Weighted clusters for the SU(3) Heisenberg model on a 1/3-depleted square lattice, J = (1, 1, 0.5)

SU(3) spins, each with three colours, sit on an infinite square lattice with 1/3 of its sites removed. Its 2D cell has four sites (A1, A2, B, C), and A2(−1,1) is A2 shifted by (−1,1) cells. Each cell's five bonds form three symmetry classes:
class 1, J₁ = 1: A1–B, A2–B (making three-site paths)
class 2, J₂ = 1: A1–A2(−1,1) (making dimers)
class 3, J₃ = 0.5: A1–C, A2–C(0,−1) (making three-site paths)
H = Σ J Pᵢⱼ counts each bond once. Pᵢⱼ swaps two sites' colours. Bound the ground-state energy per site, e.

Bounds are rounded outwards (lower ones down, upper ones up). Gaps and percentages come from the printed numbers.

Let p₁, p₂, p₃ be the means of ⟨P⟩ over each class. Then e = 0.5 p₁ + 0.25 p₂ + 0.25 p₃. The contents of Young diagrams with at most three rows show p₁ ≥ −1 on a bond and p₁ + p₂ + p₃ ≥ −2 on a three-arm star (A1, B, C, A2(−1,1)). Multiplying by 0.25 and 0.25 and summing gives e ≥ −0.7500.

Any state bounds e from above. These repeat a unit along the given cell vectors, perhaps with commuting or disjoint gates on top, so that interval arithmetic can evaluate them on the infinite lattice.
optimized unit | repeated by | e ≤
four unentangled spins | (1,0) (0,1) | 10⁻⁶
two 10-site clusters | (2,−1) (1,2) | −0.4770
two 10-site clusters joined by five 3-site gates | (2,−1) (1,2) | −0.5100

For Anderson's cluster bound, spread one cell's total couplings, 2 for p₁, 1 for p₂ and 1 for p₃, over the matching terms in a cluster, to make an operator W. Averaged over its symmetry copies, ⟨W⟩ = 4e in the ground state, so e ≥ λ/4 for its lowest eigenvalue λ. The weights can be tuned, and other terms added with weights that cancel over equivalent places, since neither changes that average. These are five of 38 clusters tried with tuned weights, each the best trade-off of bound and simplicity in its size range, except IV, picked as a weaker contrast:
I, A1 with its three neighbours and two further sites: A1, A2(−1,1), B, C, A2, B(−1,1)
II, a class-2 bond with its four neighbours and two further sites: A1, A2(−1,1), C, C(−1,0), B, B(−1,1), A2, A1(−1,1)
III, A1 with its three neighbours and five further sites: A1, A2(−1,1), B, C, C(−1,0), A2, A2(0,1), B(−1,1), A1(−1,1)
IV, B with its two neighbours and six further sites: B, A1, A2, C, C(0,−1), A1(1,−1), A2(−1,1), B(1,−1), B(−1,1)
V, A1 with its three neighbours and seven further sites: A1, A2(−1,1), B, C, C(−1,0), A2, A2(0,1), B(−1,1), A1(−1,0), A1(1,0), A1(−1,1)

The table has certified lower bounds on e, with the number of free weights in brackets. The gap is from a row's best bound to the best trial state's energy, relative to 0.8433, that state's depth below the infinite-temperature energy 1/3.
cluster | sites | bonds by class | equal weights | tuned weights | added pair terms | added three-site terms | gap | seconds
I | 6 | 3+1+1 | −0.6919 | −0.6405 (2) | −0.6405 (3) | −0.6382 (5) | 15% | 0.1
II | 8 | 4+1+2 | −0.6502 | −0.6169 (1) | none free | none free | 13% | 0.2
III | 9 | 4+1+3 | −0.6737 | −0.6135 (5) | −0.6132 (14) | −0.6130 (42) | 12% | 2
IV | 9 | 4+2+2 | −0.6779 | −0.6269 (1) | −0.6267 (2) | −0.6257 (4) | 14% | 0.5
V | 11 | 4+2+4 | −0.7460 | −0.6129 (7) | −0.6099 (25) | not run | 12% | 8
On V, tuned weights close 56% of the gap from −0.7460 and added pair terms 1.3%. The 8 sites of II beat the 9 of IV by 0.0088.

Number the sites of III from 1 to 9. Each row's terms share its weight evenly.
for | terms | equal weight | mean in a ground state of that W | tuned weight
p₁ | 1–3 | 0.5 | −0.519 | 0.71
p₁ | 2–8 | 0.5 | −0.439 | 0.73
p₁ | 3–6 | 0.5 | −0.937 | 0.26
p₁ | 8–9 | 0.5 | −0.939 | 0.3
p₂ | 1–2 | 1 | −0.744 | 1
p₃ | 1–4 | 1/3 | −0.192 | 0.5
p₃ | 2–5 | 1/3 | −0.462 | 0.43
p₃ | 4–7 | 1/3 | −0.948 | 0.07
Equal weights let p₁ be −0.939 on 8–9 but −0.439 on the equivalent 2–8. Tuning gives these two terms the weights 0.30 and 0.73, and both means become −0.719 in a mixture of the tuned W's lowest states. For the Young diagrams [4,3,2], [3,3,3], [5,2,2], [4,4,1], [5,3,1], W's lowest levels are −2.4538, −2.4530, −2.3864, −2.2680, −2.1893, and no other sector goes below the least of them. With these rounded weights, interval Cholesky factorization proves W ≥ −2.4538, so e ≥ −0.6135.

That optimum still tells apart operators that the lattice makes equivalent. Added terms equalize the set below, the best of up to four tried, using one of the nine further free weights.
added terms | mean beforehand | weight
P on 3–4 | −0.154 | 0.05
P on 5–8 | −0.181 | −0.05
The eight earlier weights are now 0.78, 0.66, 0.36, 0.2, 1, 0.51, 0.41, 0.08. With this rounding, W ≥ −2.4531, so e ≥ −0.6133, a gain of 0.0002. The table's −0.6132 comes from a separate certificate, with all 14 free weights tuned to seven decimals.

The best lower bound is the table's entry for V with added pair terms, whose certificate isn't printed. So −0.6099 ≤ e ≤ −0.5100, which is 0.5100 to 0.6099 below the unentangled state's 0. Diagonalizing 8 sites with periods (1,1) (1,−1) gives an uncertified −0.7179, which the lower bound rules out for the infinite lattice.
uncertified mean | optimum of cluster V | best trial state | difference × coefficient in e
p₁ | −0.7325 | −0.6072 | 0.0627
p₂ | −0.4501 | −0.5353 | −0.0213
p₃ | −0.5243 | −0.2904 | 0.0585
The last column adds up to 0.0999, which is cluster V's gap.

Retuning cluster III, without added terms, at other values of J₃ gives these bounds, beside its uncertified means:
J₃ | e ≥ | p₁ | p₂ | p₃
−0.1 | −0.5964 | −0.77 | −0.75 | 0.49
0.1 | −0.5634 | −0.77 | −0.75 | 0.16
0.3 | −0.5674 | −0.77 | −0.58 | −0.26
0.7 | −0.6759 | −0.70 | −0.38 | −0.66
0.9 | −0.7449 | −0.68 | −0.34 | −0.71
1.3 | −0.8928 | −0.66 | −0.28 | −0.76
Used as a trial state at another J₃, the original ground state has energy e + (0.5 p₃)(J₃ − 0.5), which can't be below that row's bound. Since e ≤ −0.5100, J₃ = 1.3 gives p₃ ≥ (−0.8928 + 0.5100)/0.4 ≥ −0.957 and J₃ = 0.1 gives p₃ ≤ (−0.5634 + 0.5100)/(−0.2) ≤ 0.267.